Slowest relaxation of a stirred mixture of 4 species

N particles react by
2A ⇌ A + B, k = 2 forward, 6 back
2A ⇌ 2B, k = 2 forward, 18 back
A + C ⇌ B + C, k = 1 forward, 3 back
A + D ⇌ B + D, k = 1 forward, 3 back
A + D ⇌ 2C, k = 1 forward, 3 back
at rates k·nn′/N, or k·n(n − 1)/N for like reactants. Bound the master equation's least nonzero decay rate Δ, over all compositions, as N → ∞.

All bounds are rounded outwards (lower ones down, upper ones up). The percentage width comes from the printed bounds.

Write dp/dt = −Hp/N. Detailed balance holds at A:B:C:D = 3:1:1:1, so H is similar to a sum of positive terms hᵢⱼ, one for each pair of particles. It conserves n(C) + 2n(D). Two particles: H = [[8,−6,−36], [−4,6,0], [−4,0,36]] on AA,AB,BB; H = [[1,−3], [−1,3]] on AC,BC; H = [[2,−3,−6], [−1,3,0], [−1,0,6]] on AD,BD,CC; and H = 0 on any other pair. So a pair term has norm at most 40.525.

Upper bounds. The fractions obey a′ = −6a² + 6ab − ac − 2ad + 36b² + 3bc + 3bd + 3c², b′ = 6a² − 6ab + ac + ad − 36b² − 3bc − 3bd, c′ = 2ad − 6c², d′ = −ad + 3c². Near an equilibrium, linear observables are eigenfunctions up to an error of order 1/√N, so each nonzero eigenvalue x of the linearized dynamics is at least Δ. Among the species present, its matrix is minus the Jacobian. For absent species it is instead minus the rate matrix of one such particle in that background, which counts as lost when a reaction leaves two of them. A search for equilibria with low x gave these examples. By composition A:B:C:D,
0:0:0:1 has [[2,−3,0,0], [−1,3,0,0], [0,0,0,0], [0,0,0,0]], x²(x² − 5x + 3) = 0, so Δ ≤ (5 − √13)/2 ≤ 0.697225.
3:1:0:0 has [[30,−90,0,0], [−30,90,0,0], [0,0,0,0], [0,0,0,3]]/4, x²(4x − 3)(x − 30) = 0, so Δ ≤ 3/4.
108:36:6:1 has [[1088,−3261,−36,108], [−1087,3261,0,0], [−2,0,72,−216], [1,0,−36,108]]/151, x²(22801x² − 683879x + 785901) = 0, so Δ ≤ 1.197.
3:1:1:1 has [[33,−96,−6,3], [−32,96,0,0], [−2,0,12,−6], [1,0,−6,3]]/6, x²(x² − 24x + 56) = 0, so Δ ≤ 12 − 2√22 ≤ 2.620.
3:1:2:4 has [[40,−108,−12,3], [−36,108,0,0], [−8,0,24,−6], [4,0,−12,3]]/10, x²(10x² − 175x + 432) = 0, so Δ ≤ 2.974.

Lower bounds. H² sums products of pair terms that coincide (≥ 0), share one particle (T) or are disjoint (R ≥ 0). If T + tR ≥ κH for n particles and some fixed t, averaging over the n-subsets of N particles gives T + tR(n − 3)/(N − 3) ≥ κH(N − 2)/(n − 2). For large N the left side is at most H², so Δ ≥ κ/(n − 2). For n = 3, κ is the least generalized eigenvalue away from the zero mode. On the classes of connected states on which H acts:
AAA,AAB,ABB,BBB: H = [[24,−12,−36,0], [−12,20,−12,−108], [−12,−4,48,0], [0,−4,0,108]], T = [[456,−216,−864,1296], [−216,672,−360,−9072], [−288,−120,1224,0], [48,−336,0,7776]], 5κ³ − 572κ² + 17220κ − 149760 = 0, κ = 16.07
AAC,ABC,BBC: H = [[10,−9,−36], [−6,10,−6], [−4,−1,42]], T = [[58,−48,−234], [−32,84,−216], [−26,−36,450]], 23κ² − 422κ + 1668 = 0, κ = 5.762
AAD,ABD,ACC,BBD,BCC: H = [[12,−9,−6,−36,0], [−6,11,0,−6,−6], [−2,0,8,0,−6], [−4,−1,0,42,0], [0,−1,−2,0,12]], T = [[96,−72,−72,−306,90], [−48,102,42,−216,−90], [−24,21,38,72,−96], [−34,−36,24,450,0], [10,−15,−32,0,96]], 56κ⁴ − 1626κ³ + 14863κ² − 40609κ − 8265 = 0, κ = −0.1900
ACD,BCD,CCC: H = [[3,−6,−18], [−2,6,0], [−1,0,18]], T = [[22,−27,−234], [−9,24,18], [−13,3,216]], 2κ² − 32κ + 95 = 0, κ = (16 − √66)/2
ADD,BDD,CCD: H = [[4,−6,−6], [−2,6,0], [−2,0,6]], T = [[14,−30,−12], [−10,24,6], [−4,6,6]], κ² − 5κ + 3 = 0, κ = (5 − √13)/2
That proves nothing.
For n = 4, t = 1, κ is the least generalized eigenvalue away from the zero mode. On the worst classes of connected states on which H acts:
AAAD,AABD,AACC,ABBD,ABCC,BBBD,BBCC: H = [[30,−15,−6,−36,0,0,0], [−15,27,0,−18,−6,−108,0], [−3,0,18,0,−12,0,−36], [−12,−6,0,56,0,−9,−6], [0,−2,−8,0,20,0,−12], [0,−4,0,−1,0,117,0], [0,0,−4,−1,−2,0,54]], T + R = [[840,−456,−240,−1242,162,1944,432], [−456,1116,132,−792,−234,−10638,180], [−120,66,292,144,−276,0,−864], [−414,−264,96,2094,42,−1296,−612], [54,−78,−184,42,398,216,−696], [72,−394,0,−144,24,9774,0], [24,10,−96,−102,−116,0,1560]], κ = 1.031
AACD,ABCD,ACCC,BBCD,BCCC: H = [[14,−12,−18,−36,0], [−8,15,0,−12,−18], [−2,0,21,0,−9], [−4,−2,0,48,0], [0,−1,−3,0,27]], T + R = [[206,−165,−486,−504,378], [−110,262,180,−558,−612], [−54,30,366,72,−396], [−56,−93,72,984,18], [14,−34,−132,6,612]], κ = 9.323
AADD,ABDD,ACCD,BBDD,BCCD,CCCC: H = [[16,−12,−6,−36,0,0], [−8,16,0,−12,−6,0], [−4,0,10,0,−9,−36], [−4,−2,0,48,0,0], [0,−2,−3,0,15,0], [0,0,−1,0,0,36]], T + R = [[236,−198,−108,−576,126,216], [−132,278,60,−564,−138,0], [−72,60,124,144,−186,−1368], [−64,−94,24,984,6,0], [28,−46,−62,12,186,72], [4,0,−38,0,6,1080]], κ = 1.089
ACDD,BCDD,CCCD: H = [[5,−9,−18], [−3,9,0], [−2,0,18]], T + R = [[58,−84,−270], [−28,72,36], [−30,12,234]], 3κ² − 63κ + 304 = 0, κ = (63 − √321)/6
ADDD,BDDD,CCDD: H = [[6,−9,−6], [−3,9,0], [−3,0,6]], T + R = [[42,−90,−24], [−30,72,12], [−12,18,12]], κ² − 10κ + 12 = 0, κ = 5 − √13
So Δ ≥ 0.515.

Lower bounds on Δ as n grows. Knabe's version uses only the n-particle gap ε and the pair term's norm, and the other columns are κ/(n − 2):
n | largest matrix | gap ε of H ≥ | Knabe (ε − 40.525)/(n − 2) | t = 0 | t = 1 | t = 100 | seconds
3 | 5 | 6 | none | fails (≈ −0.19) | fails (≈ −0.19) | fails (≈ −0.19) | 0.02
4 | 7 | 7.145 | none | 0.283 | 0.515 | 0.553 | 0.06
5 | 9 | 8 | none | 0.449 | 0.625 | 0.651 | 0.08
7 | 15 | 9.514 | none | 0.580 | 0.686 | 0.697224 | 0.1
10 | 26 | 11.67 | none | 0.649 | 0.697224 | 0.697224 | 0.2
15 | 51 | 15.19 | none | 0.687 | 0.697224 | 0.697224 | 0.4
25 | 126 | 22.19 | none | 0.697224 | 0.697224 | 0.697224 | 1

So 0.697224 ≤ Δ ≤ 0.697225, a width of under 0.001% of the upper bound. A worst state (uncertified) at n = 25, t = 100 has mean composition 2:1:2:95%, against 0:0:0:100% for the best equilibrium above.